Barta's bound for the XXZ model on a 12-site fragment of the triangular lattice

For 12 spins 1/2, H = Σ (−SᵢˣSⱼˣ − SᵢʸSⱼʸ − 0.5 SᵢᶻSⱼᶻ) over 18 bonds: 1–2, 1–5, 2–5, 2–6, 3–4, 3–7, 3–8, 4–8, 5–6, 6–7, 6–9, 7–8, 7–9, 9–10, 9–11, 10–11, 10–12, 11–12. Bound the lowest energy E with total Sᶻ = 0, and the step from E to the lowest energy with Sᶻ = 1.

Bounds are rounded outwards (lower ones down, upper ones up) unless marked “about”, and the stars' minima are rounded down. Errors and the step's range come from the printed bounds.

Every exchange element is −1/2, though the graph has odd loops, so E ≥ min Hψ/ψ for any ψ > 0 on the 924 configurations with 6 spins down. If a counts antiparallel bonds, ψ = 1 has Hψ/ψ = −2.25 − 0.25a. As a is at most 14 and averages 18×2×6×6/(12×11) = 108/11, −5.75 ≤ E ≤ −4.704.

Take ψ = tᵃ with t = 1.04. Exchanging an antiparallel bond's spins adds −½t^(the change in a) to the diagonal energy. The worst configuration at each a:
a | configurations | down spins of the worst | Hψ/ψ
14 | 6 | {2,4,5,7,10,11} | 1.25 − ½(10t⁻¹ + 2t⁻³ + 2t⁻⁴) ≥ −5.302
13 | 36 | {2,3,5,8,9,10} | 1 − ½(t + 1 + 9t⁻¹ + 2t⁻²) ≥ −5.272
12 | 122 | {2,3,5,8,10,11} | 0.75 − ½(6t + 6t⁻¹) ≥ −5.255
11 | 228 | {1,4,6,7,9,10} | 0.5 − ½(t³ + 5t + 1 + 4t⁻¹) ≥ −5.086
10 | 204 | {1,3,6,7,9,10} | 0.25 − ½(2t³ + 4t + 2 + 2t⁻¹) ≥ −4.917
9 | 112 | {2,3,6,7,9,10} | −½(3t³ + 3t + 3) ≥ −4.748
8 | 84 | {1,2,3,6,7,9} | −0.25 − ½(3t³ + 2t + 2 + t⁻¹) ≥ −4.459
7 | 72 | {2,3,5,6,7,9} | −0.5 − ½(3t³ + 3t + 1) ≥ −4.248
6 | 30 | {2,3,5,6,7,8} | −0.75 − ½(2t⁴ + 4t) ≥ −4.000
5 | 24 | {1…6} | −1 − ½(t⁴ + t² + 2t + 1) ≥ −3.666
4 | 6 | {1…5,8} | −1.25 − ½(4t³) ≥ −3.500
So E ≥ −5.302. Raising t worsens the row a = 12, and lowering it a = 14. Numerically, those values of a hold 24% and 2.0% of the true state's weight.

For comparison, a star of d bonds with Sᶻ = m has its lowest level at −Δ/4 − ½√((d+1)²/4 + (Δ² − 1)m²) if |m| ≤ (d − 1)/2, where Δ = −0.5 is the zz coupling. Its polarized states, at Δd/4, lie higher. H is half the sum of the stars of 2, 3 and 4 bonds around every site, with the minima 0.125 − ½√(1.5² − 0.75×0.5²), 0.125 − 4/4 and 0.125 − ½√(2.5² − 0.75×0.5²), so E ≥ ½(−3×0.594 − 6×0.875 − 3×1.107) = −5.1765.

The eigenvector certifies −4.89985 ≤ E ≤ −4.89984. Barta's and Rayleigh's bounds, each optimized, with parameters counted after symmetry and errors relative to that upper end:
  tᵃ (1 parameter): −5.256 (7.3%) and −4.826 (1.5%)
  a factor per bond (4 parameters): −5.137 (4.8%) and −4.867 (0.67%)
  + pairs at distance 2 (6 parameters): −4.917 (0.35%) and −4.89977 (0.0014%)
  + all pairs (7 parameters): −4.914 (0.29%) and −4.89977 (0.0014%)
Rayleigh's best t is about 1.144, and at its unrounded value Barta's bound is about −5.5.

With 5 spins down, such functions give [−4.84, −4.82404]. So by them alone the step lies between −4.84 + 4.89977 = 0.05977 and −4.82404 + 4.914 = 0.08996. That sector's eigenvector certifies [−4.82425, −4.82424], and the two eigenvectors narrow the difference to [0.07559, 0.07561].